Rabi model with a Stark term and a Kerr term: lowest level of a sector

A doublet (σz = ±1, σ₊ = σ₋† = |↑⟩⟨↓|) couples to an untruncated oscillator a. In units of a's quantum,
H = a†a + 0.1σz − 0.1σz a†a + 0.1a†²a² + 0.8(a + a†)(σ₊ + σ₋).
Enclose the lowest energy E among the states that H connects to |0,↓⟩ (no quanta).

Bounds are rounded outwards (lower ones down, upper ones up). Gaps, misses and percentage errors come from the printed numbers.

aσ₊ annihilates |0,↓⟩, and a†σ₊ and a†σ₋ alternately generate |0,↓⟩, |1,↑⟩, |2,↓⟩, |3,↑⟩, |4,↓⟩, …. In this chain d(n) = ⟨n|H|n⟩ and β(n) = ⟨n−1|H|n⟩², counting sites from 0.
|2j,↓⟩: d(2j) = 2j − 0.1 + 0.1(2j) + 0.1(2j)(2j−1) = 0.4j² + 2j − 0.1, β(2j) = 0.64(2j).
|2j+1,↑⟩: d(2j+1) = (2j+1) + 0.1 − 0.1(2j+1) + 0.1(2j+1)(2j) = 0.4j² + 2j + 1, β(2j+1) = 0.64(2j+1).
Thus d = −0.1, 1, 2.3, 3.4, 5.5, 6.6, 9.5, 10.6, … and β = 0, 0.64, 1.28, 1.92, 2.56, 3.2, 3.84, 4.48, ….

For any weight q > 0, a link can lower the energy by at most qψ(n)² + (β/q)ψ(n−1)², by a completed square. So H ≥ diag R, with R(n) = d(n) − q(n) − β(n+1)/q(n+1) and q(0) = 0. The weights q(2j) = 2j and q(2j+1) = 2j+1 give
R(2j) = 0.4j² + 2j − 0.1 − 2j − 0.64 = 0.4j² − 0.74,
R(2j+1) = 0.4j² + 2j + 1 − (2j+1) − 0.64 = 0.4j² − 0.64.
So R = −0.74, −0.64, −0.34, −0.24, 0.86, … and E ≥ R(0) = −0.74.

Now keep sites 0 to 5 exact. Beyond site 5, R(n) ≥ R(6) = 2.86 ≥ x = −0.664, so there the pivots of H − x, eliminated inwards by p(n) = d(n) − x − β(n+1)/p(n+1), are at least q(n). From q(6) = 6, rounding down:
p(5): 7.264 − 3.84/6 → 6.624
p(4): 6.164 − 3.2/6.624 → 5.68
p(3): 4.064 − 2.56/5.68 → 3.613
p(2): 2.964 − 1.92/3.613 → 2.432
p(1): 1.664 − 1.28/2.432 → 1.137
p(0): 0.564 − 0.64/1.137 → 0.001
All are positive, so E ≥ −0.664. The state ψ = (50, −35, 16, −6, 2) has Σψ² = 4021 and Σdψ² = −250 + 1225 + 588.8 + 122.4 + 22 = 1708.2, and the links subtract 2(1750√0.64 + 560√1.28 + 96√1.92 + 12√2.56) ≥ 4371.5, so ⟨H⟩ ≤ (1708.2 − 4371.5)/4021 ≤ −0.662.

The coupling lowers the level by S = d(0) − E ≈ 0.563. Each row is a separate certificate, whose pivots keep more digits than the worked ones.
last site kept | lower (pivots) | upper (chain cut there) | gap/S | time
1 | −0.71 | −0.52 | 0.34 | 3 ms
2 | −0.671 | −0.634 | 0.066 | 3 ms
3 | −0.6651 | −0.6592 | 0.010 | 3 ms
4 | −0.66319 | −0.66271 | 8.5e-4 | 4 ms
6 | −0.6630470 | −0.6630456 | 2.5e-6 | 4 ms
7 | −0.663046509 | −0.663046458 | 9.1e-8 | 3 ms

The bound −0.74 misses by 14% of S, of which 82% is ⟨R⟩ − R(0) and 18% the dropped squares. Uncertified, ⟨a†a⟩ ≈ 0.471 and ⟨σz⟩ ≈ −0.369.

Second-order perturbation theory about site 0 gives −0.1 − 0.64/1.1 ≈ −0.6818, which is too low by 3.3% of S. Fourth order adds (0.64/1.1²)(0.64/1.1 − 1.28/2.4) ≈ 0.0256, and the sum, −0.6562, is too high by 1.2% of S. Without the odd links (rotating-wave approximation) the lowest level is the unpaired |0,↓⟩, at −0.1, which is too high by 100% of S.

With the couplings scaled by λ, new round weights, and the miss and S taken from each row's upper bound:
λ | bound from the least R | E | its miss/S
0.25 | −0.14000 | [−0.13627, −0.13626] | 10%
0.5 | −0.2600 | [−0.2440, −0.2439] | 11%
1.5 | −1.4000 | [−1.3318, −1.3317] | 5.5%
2 | −2.398 | [−2.218, −2.217] | 8.5%
3 | −4.740 | [−4.500, −4.499] | 5.5%